A lower bound worked in full for H₃SiCO with Si–H1 at 1.8 Å, (3e, 3o)

The model geometry is Cs, with these bond lengths in Å: C–O 1.17; Si–C 1.93; Si–H1 1.49; Si–H2, Si–H3 1.49. Angles: O–C–Si 135°, H1–Si–C 118°, H2–Si–C 104°. Dihedrals: H2–Si–C–O −122°, H1–Si–C–O 0°. From there Si–H1 is set to 1.8 Å, the pieces moving rigidly. H is the Coulomb Hamiltonian of 3 electrons in the 3 natural orbitals of a ²A′ CASSCF/def2-SVP solution, with 14 inner orbitals (11 a′, 3 a″) kept full.

Orbitals (Cs labels; main atomic weights):
1 (a′): σ(Si–H1); H1 1s 52%, Si 3p 35%
2 (a′): π*(C–O); C 2p 52%, O 2p 22%
3 (a′): σ*(Si–H1); H1 1s 42%, Si 3p 32%

With E_pq = Σ_σ a†_pσ a_qσ, and leaving out the constant energy of the nuclei and inner orbitals, H = Σ h_pq E_pq + ½ Σ (pq|rs)(E_pq E_rs − δ_qr E_ps). The integrals below, rounded to whole millihartrees (mEh), define this finite model, whose lower bounds say nothing about the continuum. Those not related to them by permutation symmetry are zero.
h₁₁ = −1193, h₂₂ = −735, h₃₃ = −719, h₁₂ = 15, h₁₃ = −33, h₂₃ = 76
(11|11) = 505, (22|22) = 448, (33|33) = 516, (11|22) = 209, (11|33) = 493, (22|33) = 225
(12|12) = 15, (13|13) = 133, (23|23) = 24
(11|12) = −41, (11|13) = 61, (11|23) = −55, (12|13) = −30, (12|22) = 31, (12|23) = 12, (12|33) = −38, (13|22) = −21, (13|23) = −23, (13|33) = 72, (22|23) = 45, (23|33) = −55

Enclose its lowest doublet energy E by a trial state and a certificate short enough to check.

Energy bounds are rounded outwards (lower ones down, upper ones up), and floors on eigenvalues and the certificate's constant are rounded down. Gaps come from the printed energies.

The determinant Φ with occupations |210⟩ has E₀ = 2h₁₁ + h₂₂ + (11|11) + 2(11|22) − (12|12) = −2213. These orthogonal functions have its spin:
E₃₁²Φ/2, with coupling to Φ (13|13) = 133, lies −2h₁₁ + 2h₃₃ − (11|11) + (33|33) − 2(11|22) + 2(22|33) + (12|12) − (23|23) = 982 above it
E₂₁E₃₁Φ, with coupling to Φ (12|13) = −30, lies −2h₁₁ + h₂₂ + h₃₃ − (11|11) + (22|22) − 2(11|22) + 2(22|33) + (12|12) − (23|23) = 898 above it
E₃₁E₃₂Φ, with coupling to Φ (13|23) = −23
E₂₁E₃₂Φ, with squared norm 2 and coupling to Φ −h₁₃ − (11|13) + 2(12|23) − (13|22) = 17
On Φ and these, H − E₀ has the lower triangle [0; 133, 982; −30, 66, 898; −23, 38, −12, 951; 17, −30, −39, −64, 859]. The coefficients 1, −0.14, 0.04, 0.03, −0.02 give E ≤ −2213 − 20.9325/1.0229 ≤ −2233.46. Full CI, which is numerically exact, gives E ≤ −2233.643, so the correlation energy E₀ − E is 20.643 mEh.

On 3 electrons, H is a sum over pairs of K = (h + h′)/2 + v, where h and h′ act on the pair's two electrons and v is their repulsion. A doublet has on average 1.5 singlet and 1.5 triplet pairs. Each costs at least K's lowest eigenvalue for its spin (the D condition). The normalized pair 11 has 2×(−1193)/2 + 505 = −688.0, and 12 has (−1193 − 735)/2 + 209 ± 15. Here are K's blocks, as rounded lower triangles, each with a floor on its eigenvalues that was proved by exact elimination.
Singlet 11, 12, 13, 22, 23, 33: [−688.0; −47.4, −740.0; 62.9, −47.0, −330.0; 15.0, 54.4, 17.0, −287.0; −42.4, −25.5, −53.5, 117.4, −478.0; 133.0, −32.5, 78.5, 24.0, −24.0, −203.0] ≥ −788.8
Triplet 12, 13, 23: [−770.0; 13.0, −596.0; 49.5, −7.5, −526.0] ≥ −780.8
So E ≥ −1.5×788.8 − 1.5×780.8 = −2354.4, a gap of 585% of the correlation energy.

Holes give the Q condition. The full shell has the Fock elements F₁₁ = −1193 + 505 + 2×209 − 15 + 2×493 − 133 = 568, F₂₂ = −735 + 448 + 2×209 − 15 + 2×225 − 24 = 542, F₃₃ = −719 + 516 + 2×493 − 133 + 2×225 − 24 = 1076, F₁₂ = −48, F₁₃ = 46 and F₂₃ = −14, and the energy tr(h + F) = −461. Its 3 holes have −F for h and the same repulsion, and form 1.5 singlet and 1.5 triplet pairs.
Singlet 11, 12, 13, 22, 23, 33: [−63.0; −24.0, −331.0; 53.7, −78.0, −196.0; 15.0, 77.8, 17.0, −94.0; −42.4, −32.0, −37.0, 73.5, −560.0; 133.0, −32.5, 69.3, 24.0, −67.9, −560.0] ≥ −652.4
Triplet 12, 13, 23: [−361.0; −18.0, −462.0; 56.0, 9.0, −608.0] ≥ −621.2
So E ≥ −461 − 1.5×652.4 − 1.5×621.2 = −2371.4, a gap of 667%.

Subtracting squares first does better. Let γ_pq = ⟨E_pq⟩ and Γ_pq,rs = Σ_στ ⟨a†_pσ a†_qτ a_sτ a_rσ⟩ = Γ_qp,sr = Γ_rs,pq in a real state, so that ⟨H⟩ = Σ h_pq γ_pq + ½ Σ (pr|qs) Γ_pq,rs. ‖B‖² is ⟨B†B⟩ summed over any spin components, P†_pq = a†_p↑a†_q↓ + a†_q↑a†_p↓ (one term if p = q), and σ_pq = a†_p σ a_q with Pauli's matrices.
s₁ = ‖P†₁₁ − 0.25P†₁₂ + 0.15P†₃₃ − 0.07P†₂₃‖² = 1.1573 − 1.0625γ₁₁ − 0.0674γ₂₂ − 0.0274γ₃₃ + 0.5γ₁₂ − 0.035γ₁₃ + 0.021γ₂₃ + 0.5Γ₁₁,₁₁ + 0.0625Γ₁₂,₁₂ + 0.0625Γ₁₂,₂₁ + 0.0049Γ₂₃,₂₃ + 0.0049Γ₂₃,₃₂ + 0.01125Γ₃₃,₃₃ − 0.5Γ₁₁,₁₂ − 0.14Γ₁₁,₂₃ + 0.15Γ₁₁,₃₃ + 0.035Γ₁₂,₂₃ + 0.035Γ₁₂,₃₂ − 0.075Γ₁₂,₃₃ − 0.021Γ₂₃,₃₃
s₂ = ‖P†₁₃ + 0.58P†₁₁ − 0.19P†₁₂ + 0.1P†₃₃‖² = 2.4186 − 1.3725γ₁₁ − 0.0361γ₂₂ − 1.01γ₃₃ + 0.2204γ₁₂ − 1.36γ₁₃ + 0.38γ₂₃ + 0.1682Γ₁₁,₁₁ + 0.0361Γ₁₂,₁₂ + 0.0361Γ₁₂,₂₁ + Γ₁₃,₁₃ + Γ₁₃,₃₁ + 0.005Γ₃₃,₃₃ − 0.2204Γ₁₁,₁₂ + 1.16Γ₁₁,₁₃ + 0.058Γ₁₁,₃₃ − 0.38Γ₁₂,₁₃ − 0.38Γ₁₂,₃₁ − 0.038Γ₁₂,₃₃ + 0.2Γ₁₃,₃₃
s₃ = ‖P†₂₂ + 0.28P†₁₁‖² = 1.0784 − 0.0784γ₁₁ − γ₂₂ + 0.0392Γ₁₁,₁₁ + 0.5Γ₂₂,₂₂ + 0.28Γ₁₁,₂₂
s₄ = ‖σ₁₃ − 0.14σ₃₁ + 0.05σ₂₁ − 0.04σ₂₂‖² = 0.0663γ₁₁ + 0.0048γ₂₂ + 3γ₃₃ − 0.012γ₁₂ − 0.005Γ₁₂,₁₂ − 0.0025Γ₁₂,₂₁ − 2.0392Γ₁₃,₁₃ − 1.0196Γ₁₃,₃₁ − 0.0048Γ₂₂,₂₂ − 0.3Γ₁₁,₂₃ + 0.84Γ₁₁,₃₃ + 0.028Γ₁₂,₁₃ + 0.012Γ₁₂,₂₂ + 0.1376Γ₁₂,₂₃ + 0.014Γ₁₂,₃₁ + 0.0688Γ₁₂,₃₂

In ⟨H⟩ − 193.5s₁ − 132.9s₂ − 49.2s₃ − 71.6s₄, these coefficients change:
constant: −1.1573×193.5 − 2.4186×132.9 − 1.0784×49.2 ≥ −598.43
γ₁₁: −1193 + 1.0625×193.5 + 1.3725×132.9 + 0.0784×49.2 − 0.0663×71.6 ≈ −805.89
γ₂₂: −735 + 0.0674×193.5 + 0.0361×132.9 + 49.2 − 0.0048×71.6 ≈ −668.3
γ₃₃: −719 + 0.0274×193.5 + 1.01×132.9 − 3×71.6 ≈ −794.27
γ₁₂: 30 − 0.5×193.5 − 0.2204×132.9 + 0.012×71.6 ≈ −95.18
γ₁₃: −66 + 0.035×193.5 + 1.36×132.9 ≈ 121.52
γ₂₃: 152 − 0.021×193.5 − 0.38×132.9 ≈ 97.43
Γ₁₁,₁₁: 252.5 − 0.5×193.5 − 0.1682×132.9 − 0.0392×49.2 ≈ 131.47
Γ₁₂,₁₂: 209 − 0.0625×193.5 − 0.0361×132.9 + 0.005×71.6 ≈ 192.47
Γ₁₂,₂₁: 15 − 0.0625×193.5 − 0.0361×132.9 + 0.0025×71.6 ≈ −1.71
Γ₁₃,₁₃: 493 − 132.9 + 2.0392×71.6 ≈ 506.11
Γ₁₃,₃₁: 133 − 132.9 + 1.0196×71.6 ≈ 73.1
Γ₂₂,₂₂: 224 − 0.5×49.2 + 0.0048×71.6 ≈ 199.74
Γ₂₃,₂₃: 225 − 0.0049×193.5 ≈ 224.05
Γ₂₃,₃₂: 24 − 0.0049×193.5 ≈ 23.05
Γ₃₃,₃₃: 258 − 0.01125×193.5 − 0.005×132.9 ≈ 255.16
Γ₁₁,₁₂: −82 + 0.5×193.5 + 0.2204×132.9 ≈ 44.04
Γ₁₁,₁₃: 122 − 1.16×132.9 ≈ −32.16
Γ₁₁,₂₂: 15 − 0.28×49.2 ≈ 1.22
Γ₁₁,₂₃: −60 + 0.14×193.5 + 0.3×71.6 = −11.43
Γ₁₁,₃₃: 133 − 0.15×193.5 − 0.058×132.9 − 0.84×71.6 ≈ 36.12
Γ₁₂,₁₃: −110 + 0.38×132.9 − 0.028×71.6 ≈ −61.5
Γ₁₂,₂₂: 62 − 0.012×71.6 ≈ 61.14
Γ₁₂,₂₃: 24 − 0.035×193.5 − 0.1376×71.6 ≈ 7.38
Γ₁₂,₃₁: −60 + 0.38×132.9 − 0.014×71.6 ≈ −10.5
Γ₁₂,₃₂: −42 − 0.035×193.5 − 0.0688×71.6 ≈ −53.7
Γ₁₂,₃₃: −46 + 0.075×193.5 + 0.038×132.9 ≈ −26.44
Γ₁₃,₃₃: 144 − 0.2×132.9 = 117.42
Γ₂₃,₃₃: −110 + 0.021×193.5 ≈ −105.94
Sharing each, unrounded, among its equal moments gives new integrals, and a new K.
Singlet 11, 12, 13, 22, 23, 33: [−542.96; −2.51, −546.34; 20.22, −11.64, −220.87; 1.22, 9.58, 16.97, −268.82; −8.08, 7.22, −84.80, 98.09, −484.18; 36.12, −18.69, 125.99, 24.00, −40.46, −283.95] ≥ −548.26
Triplet 12, 13, 23: [−542.92; −1.14, −367.08; 0.16, −38.80, −530.29] ≥ −542.93
So E ≥ −598.43 − 1.5×548.26 − 1.5×542.93 ≥ −2235.22, a gap of 7.6%, and with the short trial state −2235.22 ≤ E ≤ −2233.46.

What each square buys, with the weights optimized afresh each time:
square | E ≥ with those up to it | E ≥ with all but it
s₁ | −2297.8 | −2281.2
s₂ | −2244.1 | −2297.8
s₃ | −2243.1 | −2243.4
s₄ | −2235.2 | −2243.1

A semidefinite program over all squares of aa, a†a† and a†a (DQG) certifies −2233.711 (a gap of 0.33%, in 0.01 s). Adding T1 and T2′, the sums of two squares of cubic operators whose three-electron terms cancel, gives −2233.644 (exact but for rounding).